A contact force in a linear-plus-quartic potential

(a) A particle on the line has H = −d²/dx² − 3δ(x) + V with V = x⁴/2 + |x|/2 (ħ²/2m = 1). Enclose its lowest energy E₀.
(b) As in (a), with V = x⁴/2 + 4|x|.

Bounds are rounded outwards (lower ones down, upper ones up). Gaps and percentages come from the rounded numbers as printed.

(a) The ground state is even, so work on x > 0. The energy is ∫(ψ′² + Vψ²) − (3/2)ψ(0)². Completing the square with any W gives ∫((ψ′ + Wψ)² + Uψ²), with U = V + W′ − W², plus a boundary term. The boundary term is (W(0) − 3/2)ψ(0)², so W(0) = 3/2 gives E₀ ≥ inf U.

For W = 3/2, U = x⁴/2 + x/2 − 9/4, and
  U + 9/4 = x⁴/2 + x/2 ≥ 0
so E₀ ≥ −9/4 = −2.25.

With W = 3/2 + ax, inf U is largest near a = 0.182. For W = 3/2 + x/6, U = x⁴/2 + x/2 + 1/6 − (x²/36 + x/2 + 9/4), and
  U + 5401/2592 = x⁴/2 − x²/36 + 1/2592 = (1/2)(x² − 1/36)² ≥ 0
so E₀ ≥ −5401/2592 > −2.084.

With W = 3/2 + ax + bx², inf U is largest near a = 0.196 and b = 0.139. For W = 3/2 + x/5 + x²/8, U = x⁴/2 + x/2 + x/4 + 1/5 − (x⁴/64 + x³/20 + 83x²/200 + 3x/5 + 9/4), and
  U + 103/50 = x(x − 3/5)²(31x/64 + 17/32) + (77/1600)(x − 3/7)² + 13/11200 ≥ 0
so E₀ ≥ −103/50 = −2.06.

Upper bound. In this form of the energy a trial state needs no condition at 0. Take ψ = (1 + 7x/6)φ with φ = e^(−5x/2), so that ψ′/φ = −35x/12 − 4/3. Averaging over the normalized φ², ⟨xⁿ⁺¹⟩/⟨xⁿ⟩ = (n + 1)/5, so ⟨x⟩ = 1/5, ⟨x²⟩ = 2/25, ⟨x³⟩ = 6/125, ⟨x⁴⟩ = 24/625, ⟨x⁵⟩ = 24/625 and ⟨x⁶⟩ = 144/3125. Then
  norm = ⟨49x²/36 + 7x/3 + 1⟩ = 49/450 + 7/15 + 1 = 709/450
  kinetic = ⟨1225x²/144 + 70x/9 + 16/9⟩ = 49/72 + 14/9 + 16/9 = 289/72
  potential = ⟨49x⁶/72 + 7x⁵/6 + x⁴/2 + 49x³/72 + 7x²/6 + x/2⟩ = 98/3125 + 28/625 + 12/625 + 49/1500 + 7/75 + 1/10 = 4017/12500
Also ψ(0)²/∫φ² = 5, so E₀ ≤ (289/72 + 4017/12500 − 15/2)/(709/450) < −2.008.

Take ψ = (1 + 3x/2 + 5x²/4)φ with φ = e^(−3x), so that ψ′/φ = −15x²/4 − 2x − 3/2. Averaging over the normalized φ², ⟨xⁿ⁺¹⟩/⟨xⁿ⟩ = (n + 1)/6, so ⟨x⟩ = 1/6, ⟨x²⟩ = 1/18, ⟨x³⟩ = 1/36, ⟨x⁴⟩ = 1/54, ⟨x⁵⟩ = 5/324, ⟨x⁶⟩ = 5/324, ⟨x⁷⟩ = 35/1944 and ⟨x⁸⟩ = 35/1458. Then
  norm = ⟨25x⁴/16 + 15x³/4 + 19x²/4 + 3x + 1⟩ = 25/864 + 5/48 + 19/72 + 1/2 + 1 = 1639/864
  kinetic = ⟨225x⁴/16 + 15x³ + 61x²/4 + 6x + 9/4⟩ = 25/96 + 5/12 + 61/72 + 1 + 9/4 = 1375/288
  potential = ⟨25x⁸/32 + 15x⁷/8 + 19x⁶/8 + 73x⁵/32 + 19x⁴/8 + 19x³/8 + 3x²/2 + x/2⟩ = 875/46656 + 175/5184 + 95/2592 + 365/10368 + 19/432 + 19/288 + 1/12 + 1/12 = 37417/93312
Also ψ(0)²/∫φ² = 6, so E₀ ≤ (1375/288 + 37417/93312 − 9)/(1639/864) < −2.016.

So −2.060 ≤ E₀ ≤ −2.016, a gap of 19% of the height above the sum of min V and the bare contact level (0.229). Numerically (uncertified) E₀ ≈ −2.0210. On the same scale the lower bounds −2.250, −2.084 and −2.060 miss it by 100%, 28% and 17%, and the upper bounds −2.008 and −2.016 by 5.7% and 2.2%.

(b) The boundary term is (W(0) − 3/2)ψ(0)², so W(0) = 3/2 gives E₀ ≥ inf U.

For W = 3/2, U = x⁴/2 + 4x − 9/4, and
  U + 9/4 = x⁴/2 + 4x ≥ 0
so E₀ ≥ −9/4 = −2.25.

With W = 3/2 + ax, inf U is largest near a = 1.10. For W = 3/2 + 109x/100, U = x⁴/2 + 4x + 109/100 − (11881x²/10000 + 327x/100 + 9/4), and
  U + 29/25 = x⁴/2 − 11881x²/10000 + 73x/100 = (1/2)x²(x − 1)² + x(x − 17/20)² + 119x²/10000 + 3x/400 ≥ 0
so E₀ ≥ −29/25 = −1.16.

With W = 3/2 + ax + bx², inf U is largest near a = 1.14 and b = −0.182. For W = 3/2 + 57x/50 − 9x²/50, U = x⁴/2 + 4x + 57/50 − 9x/25 − (81x⁴/2500 − 513x³/1250 + 1899x²/2500 + 171x/50 + 9/4), and
  U + 111/100 = x(x − 1/2)²(1169x/2500 + 439/500) + 3x²/2000 + x/2000 ≥ 0
so E₀ ≥ −111/100 = −1.11.

Upper bound. Take ψ = (1 + 8x/5)φ with φ = e^(−3x), so that ψ′/φ = −24x/5 − 7/5. Averaging over the normalized φ², ⟨xⁿ⁺¹⟩/⟨xⁿ⟩ = (n + 1)/6, so ⟨x⟩ = 1/6, ⟨x²⟩ = 1/18, ⟨x³⟩ = 1/36, ⟨x⁴⟩ = 1/54, ⟨x⁵⟩ = 5/324 and ⟨x⁶⟩ = 5/324. Then
  norm = ⟨64x²/25 + 16x/5 + 1⟩ = 32/225 + 8/15 + 1 = 377/225
  kinetic = ⟨576x²/25 + 336x/25 + 49/25⟩ = 32/25 + 56/25 + 49/25 = 137/25
  potential = ⟨32x⁶/25 + 8x⁵/5 + x⁴/2 + 256x³/25 + 64x²/5 + 4x⟩ = 8/405 + 2/81 + 1/108 + 64/225 + 32/45 + 2/3 = 4633/2700
Also ψ(0)²/∫φ² = 6, so E₀ ≤ (137/25 + 4633/2700 − 9)/(377/225) = −4871/4524 < −1.076.

So −1.110 ≤ E₀ ≤ −1.076, a gap of 2.9% of the height above the sum of min V and the bare contact level (1.17). Numerically (uncertified) E₀ ≈ −1.0844. On the same scale the lower bounds −2.250, −1.160 and −1.110 miss it by 100%, 6.5% and 2.2%, and the upper by 0.72%.